Cutting a C₁₉H₁₃ radical with four hexagons into fragments: lower bounds in the Hubbard model

The molecule is C₁₉H₁₃, with the SMILES [CH2]C(=C)c1cc2ccc3cccc4ccc(c1)c2c34. Its 19 carbons, numbered in that order, have one π orbital each, and the 22 bonds are 1–2–3, 4–5–…–17, 18–19, 2–4, 4–17, 6–18, 9–19, 13–19 and 16–18. The Hamiltonian is H = −t Σ hᵢⱼ + U Σ nᵢ↑nᵢ↓, where hᵢⱼ = Σσ (c†ᵢσ cⱼσ + h.c.) hops along a bond. Here t = 1 and U = 8, so energies are in units of t.

We bound E₀, the lowest energy of this finite lattice model with 19 π electrons, using interacting pieces of at most six atoms.

Bounds are rounded outwards (lower ones down, upper ones up, after a tiny safety margin that can shift even round values). Gaps and percentages come from the printed numbers.

From above, the best determinant found gives −5.375 and a matrix-product state of bond dimension 200 gives E₀ ≤ −6.842, with a hopping energy of −13.1. For a lower bound, put xᵢ = nᵢ − 1 and qᵢ = xᵢ²/2. Since Σxᵢ = 0, the on-site terms equal 8Σqᵢ. If H is cut into pieces, E₀ is at least the sum of their lowest eigenvalues, each taken over all electron numbers N and spins S (Anderson's bound).

Start with the stars (an atom and its neighbours). A piece that lies inside a larger one is dropped. Each term is shared equally among those of the 17 pieces that contain it. Like pieces share a row.

piece | how many | N, S | energy ≥
−(h₁₂ + h₂₃) − (1/2)h₂₄ + 8(q₁ + q₃) + 4q₂ + 2q₄ | 1 | 4, 1 | −1.0157
−(1/2)(h₂₄ + h₄₅ + h₄,₁₇) + 4q₂ + 2q₄ + (8/3)(q₅ + q₁₇) | 1 | 4, 1 | −0.6822
−(1/2)(h₄₅ + h₅₆) + 2(q₄ + q₆) + (8/3)q₅ | 2 | 3, 1/2 | −0.5567
−(1/2)(h₅₆ + h₆₇ + h₆,₁₈) + (8/3)(q₅ + q₇) + 2(q₆ + q₁₈) | 4 | 4, 1 | −0.7546
−(1/2)(h₆₇ + h₇₈) + 2q₆ + (8/3)(q₇ + q₈) | 6 | 3, 1/2 | −0.5282
−(1/2)(h₆,₁₈ + h₁₆,₁₈ + h₁₈,₁₉) + 2(q₆ + q₁₆ + q₁₈ + q₁₉) | 2 | 4, 1 | −0.8137
−(1/2)(h₁₀,₁₁ + h₁₁,₁₂) + (8/3)(q₁₀ + q₁₁ + q₁₂) | 1 | 3, 1/2 | −0.4988

So E₀ ≥ −1.0157 − 0.6822 − 2×0.5567 − 4×0.7546 − 6×0.5282 − 2×0.8137 − 0.4988 = −11.1251. The pieces' ground states disagree: ⟨h₆₇⟩ is 0.80 in {5, 6, 7, 18} but 1.03 in {6, 7, 8} (the symmetry-averaged trial state has 0.52), and ⟨q₄⟩ is 0.020 in {1, 2, 3, 4} but 0.094 in {2, 4, 5, 17} (the trial state has 0.048). Moving a little of a term to the piece where it contributes the higher energy raises the sum.

The next table tunes the shares, then adds a free-electron piece that spans the whole graph (its minimum is −Σ|one-electron levels|), and then lets overlapping pieces trade terms Sᵢ·Sⱼ, xᵢxⱼ and longer hops that cancel in the sum. A linking piece is a bond that those rings miss, with its neighbours if that makes at most six.

pieces | how many | atoms in each | equal | tuned | free piece | trades | gap/hopping energy | seconds
bonds | 22 | 2 | −20.44 | −20.15 | −17.97 | −17.97 | 85% | 2.7
stars | 17 | 3–4 | −11.13 | −8.69 | −8.69 | −8.59 | 13% | 5.7
connected triples | 33 | 3 | −12.75 | −10.77 | −10.77 | −10.71 | 30% | 9.3
hexagons with linking pieces | 5 | 6 | −9.25 | −8.80 | −8.80 | −8.77 | 15% | 17
connected sets of four | 56 | 4 | −12.29 | −8.45 | −8.45 | −8.13 | 9.8% | 53
bonds with all their neighbours | 20 | 4–6 | −10.59 | −7.94 | −7.94 | −7.71 | 6.6% | 71

For the bonds with all their neighbours, the three steps remove 71%, 0% and 6% of the equal shares' gap. The stars end above the hexagons with linking pieces, although the latter have up to six atoms.

Here is a whole certificate on the bonds with all their neighbours, with the shares from the column “tuned” rounded. Copies are images under the symmetries of H. A piece's slack is its mean in the symmetry-averaged trial state less its bound.

piece | copies | N, S | energy ≥ | slack
−(h₁₂ + h₂₃) − 0.6h₂₄ − 0.1(h₄₅ + h₄,₁₇) + 8(q₁ + q₃) + 7.7q₂ + 1.6q₄ | 1 | tie, 5 to 7 electrons | −0.921 | 0.027
−0.2(h₂₄ + h₅₆) − 0.5h₄₅ − 0.25h₄,₁₇ + 0.15q₂ + 3.25q₄ + 3.9q₅ − 0.05q₆ + 0.55q₁₇ | 2 | 5, 1/2 | −0.409 | 0.064
−0.15(h₄₅ + h₆₇ + h₆,₁₈) − 0.3h₅₆ − 0.05q₄ + 2.5q₅ + 2.15q₆ + 0.25q₇ + 0.15q₁₈ | 2 | 5, 1/2 | −0.269 | 0.045
−0.45h₅₆ − 0.8h₆₇ − 0.35h₆,₁₈ − 0.5h₇₈ + 0.95q₅ + 5.05q₆ + 7q₇ + 0.6q₈ − 0.05q₁₈ | 2 | 5, 1/2 | −0.802 | 0.117
−0.05(h₅₆ + h₆₇ + h₁₆,₁₈ + h₁₈,₁₉) − 0.1h₆,₁₈ + 0.1q₅ + 0.65q₆ + 0.05q₇ + 0.7q₁₈ | 2 | tie, 5 to 7 electrons | −0.121 | 0.026
0.05(q₇ + q₈) | 2 | 2, 0 or 2, 1 | −0.001 | 0.005
−0.35(h₆,₁₈ + h₁₆,₁₈) − 0.4(h₉,₁₉ + h₁₃,₁₉) − 0.8h₁₈,₁₉ + 0.2(q₆ + q₁₆) + 0.25(q₉ + q₁₃) + 6.4(q₁₈ + q₁₉) | 1 | 6, 0 | −0.770 | 0.170
−0.5h₇₈ − 0.85h₈₉ − 0.45h₉,₁₀ − 0.35h₉,₁₉ + 0.65q₇ + 7.15q₈ + 5.4q₉ + 0.9q₁₀ − 0.05q₁₉ | 2 | 5, 1/2 | −0.804 | 0.117
−0.1(h₈₉ + h₉,₁₉) − 0.25h₉,₁₀ − 0.15h₁₀,₁₁ + 0.15q₈ + 1.65q₉ + 2.15q₁₀ + 0.1q₁₁ + 0.05q₁₉ | 2 | 5, 1/2 | −0.215 | 0.032
−0.05(h₈₉ + h₉,₁₀ + h₁₃,₁₉ + h₁₈,₁₉) − 0.1h₉,₁₉ + 0.05q₈ + 0.8(q₉ + q₁₉) + 0.1q₁₀ | 2 | tie, 5 to 7 electrons | −0.105 | 0.022
−0.25h₉,₁₀ − 0.55h₁₀,₁₁ − 0.3h₁₁,₁₂ − 0.1q₉ + 4.3q₁₀ + 3.9q₁₁ + 0.55q₁₂ | 2 | 4, 0 | −0.422 | 0.046

So E₀ ≥ −0.921 − 2×0.409 − 2×0.269 − 2×0.802 − 2×0.121 − 2×0.001 − 0.770 − 2×0.804 − 2×0.215 − 2×0.105 − 2×0.422 = −7.987. The slacks of all copies add up to 1.145, which is this certificate's gap, and 20% of that lies in the piece on {5, 6, 7, 8, 18} and its image. The best entry in the table of all the cuts gives −7.71 ≤ E₀ ≤ −6.842.